A ladder of bounds on the lowest ¹A₁, ³B₂ and ¹B₂ levels of two electrons on charges 3/2, 1 and 3/2 (isosceles triangle with apex angle 90°, R = 2.5 bohr)

Two electrons move in the continuum around fixed point charges: X(1) and X(3) are each a distance R from X(2), at an angle of 90°, where R = 2.5. In atomic units Ĥ = h₁ + h₂ + 1/r₁₂, with h = −∇²/2 − (3/2)/r_X(1) − 1/r_X(2) − (3/2)/r_X(3). Energies omit the Coulomb energy among the centres, 2·(3/2)/2.5 + (9/4)/3.536 ≈ 1.836. The point group is C2v, with X(1) at (0, 1.77, −0.44), X(2) at (0, 0, 1.33) and X(3) at (0, −1.77, −0.44). In each of the sectors ¹A₁ (totally symmetric), ³B₂ (transforming like y) and ¹B₂, the levels are E₀ ≤ E₁ ≤ …, with each multiplet counted once. Enclose E₀.

Bounds are rounded outwards (lower ones and ρ down, upper ones up). Percentage gaps come from the printed numbers.

The simplest bound unites the centres. With the hydrogen-like g_A = −∇²/2 − 4/r_A, h = (3/8)g_X(1) + (1/4)g_X(2) + (3/8)g_X(3), so dropping the repulsion and filling each g's shells gives at least −16 for singlets (1s²) and −10 for triplets (1s 2s). The states of h below −0.389 are counted by the eigenvalues above 1 of its Birman–Schwinger kernel. Expanding that in 1518 Sturmians, with a bound on the rest, shows that eigenvalue number 29 is at most 0.971, so there are only 28: 12×a₁ + 7×b₂ + 6×b₁ + 3×a₂. Gaussian orbitals |i⟩ approximate those, and 2×b₁ + 3×b₂ + 4×a₁ + a₂ more allow for correlation. Bounds on their residuals prove h ≥ Σ eᵢ|i⟩⟨i| − 0.389(1 − P), where P projects on all 38. These are the main ones used below, with their radius about the centre of charge, their mean inverse distance from each kind of centre (which shows where they sit) and their e:

orbital | √⟨r²⟩ | ⟨1/r_X(1)⟩ | ⟨1/r_X(2)⟩ | e
1a₁ | 1.86 | 0.80 | 0.55 | −2.0574
1b₂ | 2.07 | 0.93 | 0.41 | −1.9138
2a₁ | 1.99 | 0.53 | 1.04 | −1.5087
3a₁ | 2.5 | 0.48 | 0.38 | −1.0453
2b₂ | 3.0 | 0.40 | 0.44 | −0.8954

¹A₁ has 16·17/2 (a₁⊗a₁) + 10·11/2 (b₂⊗b₂) + 8·9/2 (b₁⊗b₁) + 4·5/2 (a₂⊗a₂) = 237 configurations. ³B₂ has 16·10 (a₁⊗b₂) + 8·4 (b₁⊗a₂) = 192 configurations. ¹B₂ has 16·10 (a₁⊗b₂) + 8·4 (b₁⊗a₂) = 192 configurations. Without repulsion a configuration has its bare energy, the sum of its e. A state with an electron outside P is only known to lie above −2.0574 − 0.389 = −2.4464, a ceiling on every bound from these orbitals. Bazley's projection restores part of the repulsion: by Cauchy–Schwarz, 1/r₁₂ is at least the operator that is (Q r₁₂ Q)⁻¹ on a set Q of configurations and 0 elsewhere, so that replacement lowers every level.

Alone in Q, a configuration is lifted by 1/⟨r₁₂⟩, which is less than its true ⟨1/r₁₂⟩, while the others stay at their bare energies. The lowest few are:

sector | configuration | bare | ⟨r₁₂⟩ | bare + 1/⟨r₁₂⟩ | ⟨1/r₁₂⟩
¹A₁ | (1a₁)² | −2.0574 − 2.0574 = −4.1148 | 2.365 | −3.69 | 0.592
¹A₁ | (1b₂)² | −1.9138 − 1.9138 = −3.8276 | 2.525 | −3.43 | 0.644
¹A₁ | 1a₁ 2a₁ | −2.0574 − 1.5087 = −3.5661 | 2.338 | −3.14 | 0.605
¹A₁ | 1a₁ 3a₁ | −2.0574 − 1.0453 = −3.1027 | 2.759 | −2.74 | 0.504
³B₂ | 1a₁ 1b₂ | −2.0574 − 1.9138 = −3.9712 | 3.363 | −3.67 | 0.325
³B₂ | 1b₂ 2a₁ | −1.9138 − 1.5087 = −3.4225 | 2.990 | −3.09 | 0.381
³B₂ | 1b₂ 3a₁ | −1.9138 − 1.0453 = −2.9591 | 3.088 | −2.64 | 0.398
³B₂ | 1a₁ 2b₂ | −2.0574 − 0.8954 = −2.9528 | 3.335 | −2.65 | 0.358
¹B₂ | 1a₁ 1b₂ | −2.0574 − 1.9138 = −3.9712 | 1.579 | −3.34 | 0.873
¹B₂ | 1b₂ 2a₁ | −1.9138 − 1.5087 = −3.4225 | 2.567 | −3.03 | 0.533
¹B₂ | 1b₂ 3a₁ | −1.9138 − 1.0453 = −2.9591 | 2.782 | −2.60 | 0.488
¹B₂ | 1a₁ 2b₂ | −2.0574 − 0.8954 = −2.9528 | 3.265 | −2.65 | 0.414

With Q made of all configurations of the lowest orbitals (14 s in all), each sector's first two levels are bounded as follows:

orbitals | size of Q in ¹A₁ | E₀ ≥ | E₁ ≥ | size of Q in ³B₂ | E₀ ≥ | E₁ ≥ | size of Q in ¹B₂ | E₀ ≥ | E₁ ≥
1 | 1 | −3.8276 | −3.6920 | 0 | −3.9712 | −3.4225 | 0 | −3.9712 | −3.4225
2 | 2 | −3.7137 | −3.5661 | 1 | −3.6739 | −3.4225 | 1 | −3.4225 | −3.3380
3 | 4 | −3.7118 | −3.3110 | 2 | −3.6720 | −3.0804 | 2 | −3.3459 | −2.9697
4 | 5 | −3.7111 | −3.3099 | 2 | −3.6720 | −3.0804 | 2 | −3.3459 | −2.9697
6 | 10 | −3.7072 | −3.3040 | 6 | −3.6664 | −3.0770 | 6 | −3.3417 | −2.9677
9 | 18 | −3.7032 | −3.2949 | 13 | −3.6635 | −3.0726 | 13 | −3.3294 | −2.9653
13 | 34 | −3.7024 | −3.2938 | 21 | −3.6633 | −3.0703 | 21 | −3.3290 | −2.9603
28 | 133 | −3.7007 | −3.2892 | 102 | −3.6616 | −3.0667 | 102 | −3.3235 | −2.9542
33 | 184 | −3.6984 | −3.2824 | 147 | −3.6597 | −3.0618 | 147 | −3.3158 | −2.9424
38 | 237 | −3.6955 | −3.2716 | 192 | −3.6578 | −3.0574 | 192 | −3.3006 | −2.9314

For a normalized ψ of K symmetrized correlated Gaussians, λ = ⟨Ĥ⟩ is an upper bound and r = (Ĥ − λ)ψ is the residual. If λ < ρ ≤ E₁, then (Ĥ − E₀)(Ĥ − ρ) ≥ 0, which gives Temple's E₀ ≥ λ − ‖r‖²/(ρ − λ). Even with half its kinetic energy, h is certified to stay above −3.6. So with T the electrons' kinetic energy and any s > 0, Ĥ + c ≥ (T + s)/2 for c = 7.2 + s/2. Dividing the product by Ĥ + c discounts the residual's short wavelengths, and gives the weighted bound E₀ ≥ λ − μ(ρ + c)/(ρ − λ) for a certified μ ≥ 2⟨r|(T + s)⁻¹|r⟩. Both norms are rounded up far enough to cover the rounding of λ.

¹A₁ has ρ = −3.272, s = 2 and c = 8.2:

K | λ | ‖r‖² | μ | Temple's bound | weighted bound | seconds
4 | −3.653 | 1.78 | 0.0565 | −8.33 | −4.384 | 0.1
8 | −3.680 | 1.18 | 0.0187 | −6.58 | −3.906 | 0.3
16 | −3.6881 | 0.771 | 0.00462 | −5.55 | −3.7429 | 0.6
32 | −3.68990 | 0.292 | 0.000714 | −4.389 | −3.69832 | 1.4
64 | −3.69019 | 0.145 | 0.000104 | −4.037 | −3.69142 | 4.2
128 | −3.690227 | 0.0477 | 9.34×10⁻⁶ | −3.805 | −3.690338 | 13
256 | −3.6902300 | 0.0251 | 1.11×10⁻⁶ | −3.7503 | −3.6902431 | 47

In the last row ρ − λ = 0.4182300, so the weighted bound subtracts 1.11×10⁻⁶·4.928/0.4182300 ≤ 0.0000131.

³B₂ has ρ = −3.058, s = 2 and c = 8.2:

K | λ | ‖r‖² | μ | Temple's bound | weighted bound | seconds
4 | −3.629 | 1.82 | 0.0446 | −6.82 | −4.031 | 0.1
8 | −3.6492 | 0.903 | 0.0101 | −5.18 | −3.7371 | 0.2
16 | −3.6534 | 0.409 | 0.00236 | −4.341 | −3.6738 | 0.5
32 | −3.65447 | 0.257 | 0.000314 | −4.086 | −3.65718 | 1.3
64 | −3.654589 | 0.0972 | 3.20×10⁻⁵ | −3.818 | −3.654865 | 3.8
128 | −3.6546010 | 0.0402 | 3.52×10⁻⁶ | −3.7220 | −3.6546314 | 12
256 | −3.65460223 | 0.0214 | 5.06×10⁻⁷ | −3.6905 | −3.65460660 | 47

In the last row ρ − λ = 0.59660223, so the weighted bound subtracts 5.06×10⁻⁷·5.142/0.59660223 ≤ 0.00000437.

¹B₂ has ρ = −2.932, s = 2 and c = 8.2:

K | λ | ‖r‖² | μ | Temple's bound | weighted bound | seconds
4 | −3.230 | 1.60 | 0.0735 | −8.60 | −4.530 | 0.1
8 | −3.259 | 0.974 | 0.0283 | −6.24 | −3.715 | 0.2
16 | −3.272 | 0.693 | 0.00729 | −5.32 | −3.385 | 0.5
32 | −3.2753 | 0.364 | 0.00137 | −4.34 | −3.2964 | 1.2
64 | −3.27591 | 0.138 | 0.000164 | −3.678 | −3.27843 | 3.5
128 | −3.275975 | 0.0593 | 1.67×10⁻⁵ | −3.449 | −3.276231 | 12
256 | −3.2759815 | 0.0246 | 2.35×10⁻⁶ | −3.3475 | −3.2760175 | 44

In the last row ρ − λ = 0.3439815, so the weighted bound subtracts 2.35×10⁻⁶·5.268/0.3439815 ≤ 0.0000360.

Here are the lower bounds together. In brackets is each one's gap to the best upper bound, relative to the ionization energy (the ion's ground energy, from a separate trial function, less this level's upper bound: −2.056 + 3.690 = 1.634 for ¹A₁, −2.056 + 3.654 = 1.598 for ³B₂, −2.056 + 3.275 = 1.219 for ¹B₂).

method | ¹A₁ | ³B₂ | ¹B₂
united centres | −16 (753%) | −10 (397%) | −16 (1044%)
bare | −4.1148 (26%) | −3.9712 (20%) | −3.9712 (57%)
Bazley, one configuration | −3.8276 (8.4%) | −3.6739 (1.2%) | −3.4225 (12%)
Bazley, 38 orbitals | −3.6955 (0.32%) | −3.6578 (0.20%) | −3.3006 (2.0%)
Temple | −3.7503 (3.7%) | −3.6905 (2.2%) | −3.3475 (5.9%)
weighted | −3.6902431 (0.00080%) | −3.65460660 (0.00027%) | −3.2760175 (0.0030%)
E₀ ∈ | [−3.6902431, −3.6902300] | [−3.65460660, −3.65460223] | [−3.2760175, −3.2759815]

³B₂ − ¹A₁ is in [0.03562340, 0.03564087], and the first row whose bound on ³B₂ proves that order is "Bazley, one configuration". ¹B₂ − ¹A₁ is in [0.4142125, 0.4142616], and the first row whose bound on ¹B₂ proves that order is "Bazley, one configuration". Adding at least 1.836 for the centres puts ¹A₁ above −1.855, at least 0.395 above separated centres with one 1s electron on a charge 3/2 and one 1s electron on another charge 3/2 (−9/8 − 9/8 = −2.25). Adding at least 1.836 for the centres puts ³B₂ above −1.819, at least 0.431 above separated centres with one 1s electron on a charge 3/2 and one 1s electron on another charge 3/2. The lowest triplet is ³B₂, as the same methods give ³A₁ ≥ −3.1834, ³B₁ ≥ −2.8063 and ³A₂ ≥ −2.6790. The last trial functions have these means, which are not bounds (Σ runs over the electrons, and equivalent centres are averaged):

state | kinetic energy | r₁₂ | 1/r₁₂ | Σ1/r_X(1) | Σ1/r_X(2)
¹A₁ | 1.976 | 3.32 | 0.343 | 1.675 | 0.982
³B₂ | 2.202 | 3.53 | 0.306 | 1.750 | 0.912
¹B₂ | 1.745 | 2.37 | 0.537 | 1.434 | 1.258